Quantum bond vibrations in a C₁₉H₁₃⁺ skeleton with three six-membered rings and one seven-membered ring

In a Su–Schrieffer–Heeger model without Coulomb terms, 18 π electrons in all, each of spin ½, move on 19 carbon atoms, bonded along 1–2–3–4–5–6–7–1, 3–11–10–9–8–4, 9–15–16–17–18–19–14–15, 10–12–13–14. The one-electron matrix h has −t on each of the 22 bonds, and each t is the coordinate of its own untruncated oscillator, with the potential (t − 1)²/κ and the quantum ω. In units of an unstrained bond's hopping, κ = 1 and ω = 0.1. Enclose the ground energy E, counted from the free oscillators' zero-point energy.

Bounds are rounded outwards (lower ones down, upper ones up), and both terms of a bond's energy are rounded so as to lower it. The tables' gaps come from the printed numbers.

At t = 1, det(x + h) = (x² − 2)(x¹⁷ − 20x¹⁵ + 160x¹³ − 662x¹¹ − 2x¹⁰ + 1531x⁹ + 22x⁸ − 1999x⁷ − 78x⁶ + 1420x⁵ + 108x⁴ − 495x³ − 58x² + 64x + 10). The occupied Hückel levels are −2.481, −2.168, −1.776, −1.523, −1.414, −1.280, −1.093, −0.768, −0.562, which before rounding give −26.133. A Lewis structure that doubles 1–7, 3–11, 4–8, 5–6, 9–10, 12–13, 14–19, 15–16, 17–18, at t = 2, gives E ≤ −9·3 = −27.

At any geometry the electrons' energy is at least −tr|X| − μ, with X = h − μ, and tr|X| ≤ tr(A + XA⁻¹X)/2 for every matrix A > 0. That is quadratic in the t's, so H lies above a set of softened harmonic oscillators. For μ = 0 and a diagonal A, each atom adds −A/2. A bond gains −ct², with c the mean of 1/A on its two atoms, and its ground energy is −c/(1 − κc) + (ω/2)(√(1 − κc) − 1).
A = 2.5, as in McClelland's bound, gives E ≥ −19·1.25 − 22(0.6667 + 0.0113) = −38.666. Better, take A = 2.4 on the 13 atoms with two bonds and 2.8 on the six atoms with three bonds:
eight bonds of type 2–2: c = 5/12, 1 − κc = 7/12, energy −0.7143 − 0.0119
ten bonds of type 2–3: c = 65/168, 1 − κc = 103/168, energy −0.6311 − 0.0109
four bonds of type 3–3: c = 5/14, 1 − κc = 9/14, energy −0.5556 − 0.01
So E ≥ −(13·2.4 + 6·2.8)/2 − 8·0.7262 − 10·0.642 − 4·0.5656 = −38.492.

From above, relaxing the bonds to t = 1 + κp, with p the bond order, moves the levels to −3.87, −3.44, −2.88, −2.48, −2.29, −2.01, −1.72, −1.32, −1.03, at an elastic cost of 7.988. From the unrounded levels, that determinant gives E ≤ −34.081, and mixing in states with one phonon and one electron–hole pair gives E ≤ −34.171 (40 ms). The unrounded levels' HOMO–LUMO gap goes from 0.727 to 1.329. The tables give upper minus lower bound relative to the upper bound's gain over Hückel, here 8.038. The choice A = |X|, with μ at the Fermi level, makes the inequality exact at one geometry. At the relaxed one its diagonal is 2.19, 2.05, 2.46, 2.46, 2.05, 2.19, 2.09, 2.06, 2.44, 2.46, 2.05, 2.15, 2.15, 2.47, 2.44, 2.16, 2.20, 2.21, 2.15. The first two rows are worked above, and each later bound is a separate certificate with a full matrix A.
A | E ≥ | gap
a number | −38.666 | 56%
by number of bonds | −38.492 | 54%
|X| with every t ≈ 1.59 | −34.845 | 8.4%
|X| at the relaxed geometry | −34.485 | 3.9%
optimized (90 ms) | −34.475 | 3.8%

At the relaxed geometry the comparison potential touches the true one and is convex, so for classical nuclei that geometry is the global minimum (to 10⁻⁶ in energy). The optimized A leaves frequencies of 0.43 to 0.80 times ω. Against the determinant it loses 0.394, 2.2% of that in the potential's minimum and 97.8% in zero-point energy, while the phonon admixture gains 0.090. Uncertified:
bonds | Hückel p | relaxed t | mean t in the lower bound
1–2 | 0.68 | 1.69 | 1.68
1–7 | 0.63 | 1.62 | 1.61
2–3 | 0.54 | 1.54 | 1.53
3–4 | 0.46 | 1.47 | 1.46
3–11 | 0.60 | 1.58 | 1.58
4–5 | 0.55 | 1.54 | 1.53
4–8 | 0.59 | 1.58 | 1.58
5–6 | 0.67 | 1.68 | 1.68
6–7 | 0.63 | 1.62 | 1.62
8–9 | 0.64 | 1.68 | 1.66
9–10 | 0.50 | 1.49 | 1.49
9–15 | 0.45 | 1.39 | 1.40
10–11 | 0.62 | 1.67 | 1.64
10–12 | 0.50 | 1.42 | 1.44
12–13 | 0.78 | 1.84 | 1.82
13–14 | 0.49 | 1.42 | 1.43
14–15 | 0.54 | 1.59 | 1.57
14–19 | 0.58 | 1.59 | 1.58
15–16 | 0.60 | 1.60 | 1.59
16–17 | 0.69 | 1.71 | 1.70
17–18 | 0.63 | 1.61 | 1.61
18–19 | 0.70 | 1.71 | 1.71

one change | range of relaxed t | E ≥, relaxed A | E ≥, optimized A | E ≤ | gap
ω = 0.03 | as above | −34.203 | −34.202 | −34.109 | 1.2%
ω = 0.3 | as above | −35.290 | −35.217 | −34.326 | 11%
ω = 0.5 | as above | −36.096 | −35.917 | −34.458 | 18%
ω = 1 | as above | −38.110 | −37.547 | −34.722 | 33%
κ = 0.1 | 1.04 to 1.08 | −26.976 | −26.976 | −26.938 | 4.7%
κ = 0.2 | 1.09 to 1.16 | −27.817 | −27.816 | −27.742 | 4.6%
κ = 0.3 | 1.13 to 1.24 | −28.654 | −28.653 | −28.546 | 4.4%
κ = 1.2 | 1.46 to 2.02 | −36.148 | −36.133 | −35.780 | 3.7%
κ = 1.5 | 1.54 to 2.30 | unstable | −38.624 | −38.198 | 3.5%